Quantum Max Cut on a 4-regular graph with 10 vertices and 20 edges

On 10 qubits, hᵢⱼ = (1 − SWAPᵢⱼ)/2 projects on a singlet. Bound the top eigenvalue λ of Σ hᵢⱼ over the 20 edges 1–2, 1–3, 1–8, 1–10, 2–3, 2–4, 2–6, 3–4, 3–9, 4–5, 4–7, 5–6, 5–7, 5–9, 6–7, 6–10, 7–8, 8–9, 8–10, 9–10.

Bounds are rounded outwards (lower ones down, upper ones up). Percentages come from the printed bounds, and the share of λ that the matching achieves is rounded down.

Any state's score bounds λ from below. A maximum cut, {1,4,6,8,9} | {2,3,5,7,10}, misses 1–8, 2–3, 5–7, 8–9, and scores 16/2 as a product state. Singlets on the matching 1–2, 3–9, 4–7, 5–6, 8–10 leave 1/4 on the other edges, and score 5 + 15/4 = 8.75.

From above, a star of d edges has Σh ≤ (d+1)/2, so the positive parts of 2⟨h⟩ − 1 form a fractional matching. Its dual, yᵢ + yⱼ ≥ 1 with y = 1/2 on every vertex, gives λ ≤ (20 + 5)/2 = 12.5.

Squares of Hermitian operators are nonnegative, and expand by h² = h and {hᵢⱼ, hᵢₖ} = (hᵢⱼ + hᵢₖ − hⱼₖ)/2. Images are under (1 4)(2 3)(5 10)(6 9)(7 8).
  (9 − 4(h₁,₂ + h₁,₃ + h₁,₁₀) − 3h₁,₈)² = 81 − 34(h₁,₂ + h₁,₃ + h₁,₁₀) − 27h₁,₈ − 8(h₂,₃ + h₂,₁₀ + h₃,₁₀) − 6(h₂,₈ + h₃,₈ + h₈,₁₀), weight 15, 2 images
  (8 − 4(h₁,₂ + h₂,₄) − 3(h₂,₃ + h₂,₆))² = 64 − 28(h₁,₂ + h₂,₄) − 22.5(h₂,₃ + h₂,₆) − 6(h₁,₃ + h₁,₆ + h₃,₄ + h₄,₆) − 8h₁,₄ − 4.5h₃,₆, weight 7, 2 images
  (4 − 2(h₂,₆ + h₆,₁₀) − (h₅,₆ + h₆,₇))² = 16 − 8(h₂,₆ + h₆,₁₀) − 4.5(h₅,₆ + h₆,₇) − (h₂,₅ + h₂,₇ + h₅,₁₀ + h₇,₁₀) − 2h₂,₁₀ − 0.5h₅,₇, weight 20, 2 images
  (9 − 4(h₂,₆ + h₅,₆ + h₆,₁₀) − 3h₆,₇)² = 81 − 34(h₂,₆ + h₅,₆ + h₆,₁₀) − 27h₆,₇ − 8(h₂,₅ + h₂,₁₀ + h₅,₁₀) − 6(h₂,₇ + h₅,₇ + h₇,₁₀), weight 19, 2 images
  (9 − 3(h₁,₈ + h₈,₉) − 5h₇,₈ − 4h₈,₁₀)² = 81 − 27(h₁,₈ + h₈,₉) − 40h₇,₈ − 34h₈,₁₀ − 7.5(h₁,₇ + h₇,₉) − 4.5h₁,₉ − 6(h₁,₁₀ + h₉,₁₀) − 10h₇,₁₀, weight 12, 2 images
  (10 − 5h₁,₁₀ − 4(h₆,₁₀ + h₈,₁₀ + h₉,₁₀))² = 100 − 45h₁,₁₀ − 38(h₆,₁₀ + h₈,₁₀ + h₉,₁₀) − 10(h₁,₆ + h₁,₈ + h₁,₉) − 8(h₆,₈ + h₆,₉ + h₈,₉), weight 4, 2 images
  (3 − 2(h₁,₂ + h₁,₃ + h₂,₃))² = 9 − 6(h₁,₂ + h₁,₃ + h₂,₃), weight 35, 2 images
  (3 − 2(h₁,₈ + h₁,₁₀ + h₈,₁₀))² = 9 − 6(h₁,₈ + h₁,₁₀ + h₈,₁₀), weight 32, 2 images
The weighted sum is ≥ 0, with constant 2×15×81 + 2×7×64 + 2×20×16 + 2×19×81 + 2×12×81 + 2×4×100 + 2×35×9 + 2×32×9 = 10994. Dropping non-edges, each coefficient of −h should reach 960:
  1–2, 3–4: 15×34 + 7×28 + 7×6 + 35×6 = 958, short by 2 each
  1–3, 2–4: 15×34 + 7×6 + 7×28 + 35×6 = 958, short by 2 each
  1–8, 4–7: 15×27 + 12×27 + 4×10 + 32×6 = 961
  1–10, 4–5: 15×34 + 12×6 + 4×45 + 32×6 = 954, short by 6 each
  2–3: 2×15×8 + 2×7×22.5 + 2×35×6 = 975
  2–6, 3–9: 7×22.5 + 20×8 + 19×34 = 963.5
  5–6, 9–10: 20×4.5 + 19×34 + 12×6 + 4×38 = 960
  5–7, 8–10: 15×6 + 20×0.5 + 19×6 + 12×34 + 4×38 + 32×6 = 966
  5–9, 6–10: 20×8 + 19×34 + 4×38 = 958, short by 2 each
  6–7, 8–9: 20×4.5 + 19×27 + 12×27 + 4×8 = 959, short by 1 each
  7–8: 2×12×40 = 960
Since h ≤ 1, λ ≤ (10994 + 26)/960 < 11.4792.

Diagonalization certifies 10.61197 ≤ λ ≤ 10.61198. Measured from the lower end, the stars are 18% off and these squares 8.2%. At level k of a hierarchy, a semidefinite program finds the best sum of squares of degree-k polynomials in Paulis or swaps:
  Pauli level 1 (25 moments): λ ≤ 14.9496, 41% off
  swap level 1 (355 moments, 0.1 s): λ ≤ 10.8175, 1.9% off
  Pauli level 2 (355 moments, 0.3 s): λ ≤ 10.6856, 0.69% off
  swap level 1 plus products of two edges (1913 moments, 8 s): λ ≤ 10.61198, <0.001% off

Uncertified ⟨h⟩ at swap level 1 (in brackets, the top eigenstate), for one edge of each symmetry class: 0.61 (0.64) on 1–2, 0.63 (0.64) on 1–3, 0.38 (0.30) on 1–8, 0.60 (0.61) on 1–10, 0.16 (0.07) on 2–3, 0.65 (0.66) on 2–6, 0.52 (0.53) on 5–6, 0.40 (0.38) on 5–7, 0.67 (0.69) on 5–9, 0.44 (0.39) on 6–7, 0.82 (0.90) on 7–8. The relaxation puts 12.012 on the 36 pairs within {1…9}, where a total spin ≥ 1/2 allows (9 − 1)(9 + 3)/8 = 12. That constraint with its symmetry images gives 10.8154, closing 1% of the gap.

Total spin 5 scores 0. For each lower total spin S, the top eigenvalue, and its bound from swap level 1 with ⟨hS²⟩ = S(S+1)⟨h⟩ imposed:
  S = 4, irrep [9,1], dimension 10 − 1 = 9: x/2 ≈ 3.433, where x³ − 13x² + 51x − 61 = 0; bound 3.493
  S = 3, irrep [8,2], dimension 45 − 10 = 35: 6.345; bound 6.526
  S = 2, irrep [7,3], dimension 120 − 45 = 75: 8.496; bound 8.743
  S = 1, irrep [6,4], dimension 210 − 120 = 90: 9.986; bound 10.207
  S = 0, irrep [5,5], dimension 252 − 210 = 42: 10.612; bound 10.810
Only S = 0 has a bound reaching λ.

By the printed squares alone, the matching achieves 8.75/11.4792 ≥ 76.2% of λ.